A sum of squares for the Ising model in a tilted field on a square pyramid

Each site has a spin ½ with Pauli matrices X, Y, Z, and a string is a product of these. Enclose the lowest eigenvalue E₀ of
  H = −Z₁Z₂ − Z₁Z₄ − Z₁Z₅ − Z₂Z₃ − Z₂Z₅ − Z₃Z₄ − Z₃Z₅ − Z₄Z₅ − 3X₁ − 3X₂ − 3X₃ − 3X₄ − 3X₅ − Z₁ − Z₂ − Z₃ − Z₄ − Z₅

Bounds are rounded outwards (lower ones down, upper ones up). Unless stated otherwise, percentages come from the rounded numbers as printed.

Giving each term its own lowest eigenvalue, E₀ ≥ −28. The aim is to write the energy as a constant plus squares A†A, whose means cannot be negative. H is unchanged by the site permutations (1 2 3 4) and (1 3). Average the ground state over the group that these generate, and write ≃ between operators that then have equal means. Then H ≃ −4Z₁Z₂ − 4Z₁Z₅ − 12X₁ − 3X₅ − 4Z₁ − Z₅. In A†A, two strings with real coefficients leave a cross term only if they commute, and a relative factor i reverses that. Take
  A₁ = 5 − 10Z₁ + 3Z₄ + 8iY₁ + iY₅ − iY₁Z₅
    A₁†A₁ = 200 − 100Z₁ + 30Z₄ − 60Z₁Z₄ − 160X₁ + 20X₁Z₅ + 16Y₁Y₅ − 16Z₅ ≃ 200 − 70Z₁ − 60Z₁Z₂ − 160X₁ + 20X₁Z₅ + 16Y₁Y₅ − 16Z₅
  A₂ = X₃ + 4Z₃ − 5Z₅ − 2iY₃ + 3iY₅
    A₂†A₂ = 55 − 10X₃Z₅ + 4Z₃ − 40Z₃Z₅ − 16X₃ − 30X₅ − 12Y₃Y₅ ≃ 55 − 10X₁Z₅ + 4Z₁ − 40Z₁Z₅ − 16X₁ − 30X₅ − 12Y₁Y₅
Let W = 5A₁†A₁ + 8A₂†A₂, and compare it with the energy term by term:
operator | coefficient in W | in 80H
Z₁Z₂ | 5·(−60) = −300 | −320
Z₁Z₅ | 8·(−40) = −320 | −320
X₁ | 5·(−160) + 8·(−16) = −928 | −960
X₅ | 8·(−30) = −240 | −240
Z₁ | 5·(−70) + 8·4 = −318 | −320
Z₅ | 5·(−16) = −80 | −80
X₁Z₅ | 5·20 + 8·(−10) = 20 | 0
Y₁Y₅ | 5·16 + 8·(−12) = −16 | 0
1 | 5·200 + 8·55 = 1440 | 0
So 80H ≃ W − 1440 − 20Z₁Z₂ − 32X₁ − 2Z₁ − 20X₁Z₅ + 16Y₁Y₅. As ⟨W⟩ ≥ 0 and no string's mean exceeds 1 in size, E₀ ≥ (−1440 − 20 − 32 − 2 − 20 − 16)/80 = −153/8 = −19.125.

For an upper bound, take these blocks side by side (unnormalized, with Z = 1 on ↑):
  5|↑↑⟩ + 2|↑↓⟩ + 2|↓↑⟩ + |↓↓⟩ on sites 1 and 4, with ⟨X₁⟩ = ⟨Z₁⟩ = ⟨X₄⟩ = ⟨Z₄⟩ = 12/17, ⟨Z₁Z₄⟩ = 9/17
  5|↑⟩ + 2|↓⟩ on site 2, with ⟨X₂⟩ = 20/29, ⟨Z₂⟩ = 21/29
  6|↑↑⟩ + 2|↑↓⟩ + 2|↓↑⟩ + |↓↓⟩ on sites 3 and 5, with ⟨X₃⟩ = ⟨X₅⟩ = 28/45, ⟨Z₃⟩ = ⟨Z₅⟩ = 7/9, ⟨Z₃Z₅⟩ = 29/45
A term's mean is the product of its parts' means in the blocks. This gives ⟨H⟩ = −(12/17)·(21/29) − 9/17 − (12/17)·(7/9) − (21/29)·(7/9) − (21/29)·(7/9) − (7/9)·(12/17) − 29/45 − (12/17)·(7/9) − 3·(12/17) − 3·(20/29) − 3·(28/45) − 3·(12/17) − 3·(28/45) − 12/17 − 21/29 − 7/9 − 12/17 − 7/9 ≤ −18.1875.

Hence −19.125 ≤ E₀ ≤ −18.1875, a gap of 5.2% of the trial energy's depth below the spectrum's mean (at 0). Numerically (uncertified) E₀ ≈ −18.3139, so the lower bound has 87% of the slack. Of the unrounded lower bound's slack in the ground state, in shares rounded to add up, the squares in turn hold 27%, 5%, and the leftover terms 68%.